Ground-state bootstrap of a double well coupled to two harmonic modes

On the whole of ℝ³, with ħ = 1, H = ½(p_x² + p_y² + p_z²) + V and
  V = (x² − 1)² + 2y² + 0.5x²y² + 0.5(z − x²/4)².
Bound the ground energy E₀ on both sides.

Bounds, including derived ones, are rounded outwards (lower ones down, upper ones up). Widths, growth factors and percentages come from the printed numbers, and keep two significant digits.

Expanded, V = 1.03125x⁴ + 0.5x²y² − 0.25x²z − 2x² + 2y² + 0.5z² + 1. The ground state is invariant under y → −y and x → −x. The partial derivatives of V are
  V_x = 4.125x³ + xy² − 0.5xz − 4x
  V_y = x²y + 4y
  V_z = −0.25x² + z
Stationarity, ⟨[H, O]⟩ = 0, gives
  O = xp_x: ⟨p_x²⟩ = 4.125⟨x⁴⟩ + ⟨x²y²⟩ − 0.5⟨x²z⟩ − 4⟨x²⟩
  O = yp_y: ⟨p_y²⟩ = ⟨x²y²⟩ + 4⟨y²⟩
  O = zp_z: ⟨p_z²⟩ = −0.25⟨x²z⟩ + ⟨z²⟩
  O = p_z: −0.25⟨x²⟩ + ⟨z⟩ = 0
So E₀ = ⟨ε⟩, with ε = 3.09375x⁴ + 1.5x²y² − 0.625x²z − 4x² + 4y² + z² + 1.

Every state has ⟨O†O⟩ ≥ 0, and the ground state also has ⟨O†[H, O]⟩ ≥ 0, as O cannot lower its energy. For O = ∂_x + W, with a polynomial W, these are ⟨P⟩ ≥ 0 and ⟨N⟩ ≥ 0, where
  P = xV_x + W² − W_x, N = ½V_xx − 2WV_x + 0.5|∇W|², and likewise in the other variables.

From below:
  O = ∂_x + 0.5x: P₁ = 4.125x⁴ + x²y² − 0.5x²z − 3.75x² − 0.5
  O = ∂_y + 1.9y: P₂ = x²y² + 7.61y² − 1.9
  O = ∂_z + 0.9z − 0.2x²: P₃ = 0.04x⁴ − 0.61x²z + 1.81z² − 0.9
  ε − 0.5P₁ − 0.5P₂ − 0.5P₃ = 1.01125x⁴ + 0.5x²y² − 0.07x²z − 2.125x² + 0.195y² + 0.095z² + 2.65
This equals 1.5 + 0.195y² + 0.5x²y² + vᵀGv, where the positive pivots of G's Gaussian elimination show that it is a sum of squares:
  v = (z, x², 1), G = [0.095, −0.035, 0; −0.035, 1.01125, −1.0625; 0, −1.0625, 1.15], pivots ≈ 0.095, 1.0, 0.019
Hence E₀ ≥ 1.5.

Give weight 1 to x and y and weight 2 to z and each momentum. Both conditions, for all O up to a total weight, and stationarity, for products of two such O, form a semidefinite program in the moments. Its least and greatest ⟨H⟩ bound E₀, and its duals are checked exactly. The width between the bounds is relative to the zero-point energy, E₀ − min V ≈ 2.44.

constraints | free moments | lower | upper | width | seconds
⟨V⟩ with position moments only | 9 | 0 | none | — | 0.08
weight 2, without ⟨O†[H, O]⟩ ≥ 0 | 8 | 1.62 | none | — | 0.1
weight 2 (10 operators) | 8 | 1.62 | 2.73 | 0.45 | 0.2
weight 3 (22 operators) | 21 | 2.415 | 2.66 | 0.10 | 0.3
weight 4 (49 operators) | 41 | 2.444625 | 2.44530 | 2.8×10⁻⁴ | 0.9
weight 5 (91 operators) | 84 | 2.44471317 | 2.44471411 | 3.9×10⁻⁷ | 6
weight 6 (168 operators) | 137 | 2.44471376 | 2.44471377 | 4.1×10⁻⁹ | 51

Trial states give E₀ ≤ 2.4490 (Hartree product) and E₀ ≤ 2.4447172 (24 oscillator states a variable). The bootstrap's upper bound passes the first at weight 4.

With constraints left out at weight 4, each bound's distance from the opposite end of the best interval, [2.44471376, 2.44471377], grows by the factor in brackets:

restriction | lower | upper
momenta appear in no product | 2.408 (×410) | 2.68 (×400)
no product of two momenta | 2.4417 (×34) | 2.492 (×81)
no O above weight 2 mixes variables | 2.4375 (×81) | 2.520 (×130)
no O of weight 4 acts on x | 2.415 (×330) | 2.66 (×370)
no O of weight 4 acts on y | 2.44418 (×6.0) | 2.4537 (×15)

The same constraints bound other means. The further columns are uncertified.

mean of | certified at weight 4 | a loose optimum at weight 2, without ⟨O†[H, O]⟩ ≥ 0 | Hartree product state
z | [0.13576, 0.13591] | 0.26 | 0.14
x² | [0.54307, 0.54364] | 1.056 | 0.54
y² | [0.23530, 0.23533] | 0.25 | 0.23
z² | [0.52214, 0.52219] | 0.57 | 0.52
x²y² | [0.12261, 0.12274] | 0 within 10⁻⁴ | 0.13
y²z² | [0.12269, 0.12271] | not fixed | 0.12
x²z² | [0.29148, 0.29181] | not fixed | 0.28
x⁴ | [0.65626, 0.65718] | 1.115 | 0.65
p_x² | [0.6088, 0.6104] | 0.24 | 0.61

The loose optimum has ⟨x⁴⟩/⟨x²⟩² = 1.00, as if |x| took a single value, while the true ratio is in [2.220, 2.229]. A Gaussian with variances 0.42, 0.24 and 0.5, centred at (0, 0, 0.11), gives E₀ ≤ 2.550, above the best upper bound by 4.3% of the zero-point energy. The harmonic approximation min V + ½Σω, with min V ≈ 0 and ω ≈ 0.98, 2.24, 2.88, gives 3.05, which is provably too high.